The one-dimensional exponential model of [Li–H–H]⁺

Four electrons on a continuous line repel by w(r) = exp(−r/2), in atomic units. Fixed nuclei of charges 3, 1 and 1 at x = −3.5, 0.5 and 3.5 attract each with v(x) = −3 exp(−|x + 3.5|/2) − exp(−|x − 0.5|/2) − exp(−|x − 3.5|/2). E is the lowest triplet. Nuclear repulsion is not included.

Bounds, including those on v and orbital energies, are rounded outwards (lower ones down, upper ones up). Gaps come from the printed numbers.

Cutting the line at ±14 with Neumann conditions can only lower E, and v ≥ −0.017 outside. With one, two, three or four electrons out there, their repulsion dropped and the rest bounded as below, the energy is at least −4.822 − 0.017 = −4.839, −3.826 − 2 × 0.017 = −3.860, −2.252 − 3 × 0.017 = −2.303 or −4 × 0.017 = −0.068. So a lower bound for |x| < 14 holds on the whole line, up to −4.839.

At the nuclei, v(−3.5) = −3 − exp(−2) − exp(−3.5) = −3.166, v(0.5) = −3 exp(−2) − 1 − exp(−1.5) = −1.629 and v(3.5) = −3 exp(−3.5) − exp(−1.5) − 1 = −1.314. Inside the cuts, orbitals 1 to 6 have energies of at least −2.252, −1.401, −1.168, −0.917, −0.692, −0.409. Dropping w gives E ≥ −2 × 2.252 − 1.401 − 1.168 = −7.073.

A preliminary trial state gives E ≤ −5.33. Bazley's inequality w ≥ P[P(w + c)⁻¹P]⁻¹P − c holds for any projection P and shift c > 0. If P keeps the orbital products with energy under the cutoff −5.33 + 6c, all others stay at or above −5.33, and a finite matrix gives the bound. Projected singly, the pairs in the orbitals (1,1,2,3), even or odd under exchange, would trade means for harmonic means:
pair | number | ⟨w⟩ | 1/⟨1/(w + 0.05)⟩ − 0.05
(1,1) even | 1 | 0.700 | 0.639
(1,2) odd | 1.5 | 0.388 − 0.054 ≈ 0.334 | 0.248
(1,2) even | 0.5 | 0.388 + 0.054 ≈ 0.442 | 0.290
(1,3) odd | 1.5 | 0.287 − 0.037 ≈ 0.250 | 0.143
(1,3) even | 0.5 | 0.287 + 0.037 ≈ 0.324 | 0.150
(2,3) odd | 1 | 0.340 − 0.134 ≈ 0.206 | 0.127
First order is about −7.073 + 0.700 + 1.5 × 0.334 + 0.5 × 0.442 + 1.5 × 0.250 + 0.5 × 0.324 + 0.206 ≈ −4.908. The cutoff −5.03 keeps 71 triplets and gives −5.383. The best trial state's main configurations in the first eight orbitals have these uncertified weights.
orbitals | energy | in that matrix's lowest state | in the best trial state
(1,1,2,4) | −2 × 2.252 − 1.401 − 0.917 = −6.822 | 0.4559 | 0.4519
(1,1,2,3) | −2 × 2.252 − 1.401 − 1.168 = −7.073 | 0.1886 | 0.1920
(1,1,3,4) | −2 × 2.252 − 1.168 − 0.917 = −6.589 | 0.1327 | 0.1289
(1,1,2,5) | −2 × 2.252 − 1.401 − 0.692 = −6.597 | 0.1096 | 0.1088
(1,1,3,5) | −2 × 2.252 − 1.168 − 0.692 = −6.364 | 0.0614 | 0.0616
(1,1,2,6) | −2 × 2.252 − 1.401 − 0.409 = −6.314 | 0.0131 | 0.0125
(1,2,3,4) | −2.252 − 1.401 − 1.168 − 0.917 = −5.738 | 0.0119 | 0.0124
all others | – | 0.0268 | 0.0319

Rayleigh–Ritz with walls at ±14 gives upper bounds, and gaps are relative to w's effect, 1.73.
c | cutoff | Neumann states | lower | upper | gap | time
0.05 | −5.03 | 71 | −5.383 | −5.335 | 2.8% | 60 ms
0.15 | −4.43 | 177 | −5.362 | −5.340 | 1.3% | 90 ms
0.3 | −3.53 | 558 | −5.3515 | −5.3426 | 0.51% | 0.27 s
So −5.3515 ≤ E ≤ −5.3426. The trial state has ⟨Σw⟩ ≈ 1.39 and largest natural occupations 1.993, 0.998, 0.996, 0.008, with 2.12, 0.94 and 0.94 electrons nearest to x = −3.5, 0.5 and 3.5.

Moving the three nuclei gives:
spacings | nuclear repulsion | that plus E
3, 2 | w(2) + 3w(3) + 3w(5) = 1.2835 | [−4.5511, −4.5424]
3.5, 2.5 | w(2.5) + 3w(3.5) + 3w(6) = 0.9572 | [−4.6085, −4.5997]
4, 3 | w(3) + 3w(4) + 3w(7) = 0.71973 | [−4.6318, −4.6228]
4.5, 3.5 | w(3.5) + 3w(4.5) + 3w(8) = 0.5449 | [−4.6381, −4.6288]
5.5, 4.5 | w(4.5) + 3w(5.5) + 3w(10) = 0.3174 | [−4.640, −4.623]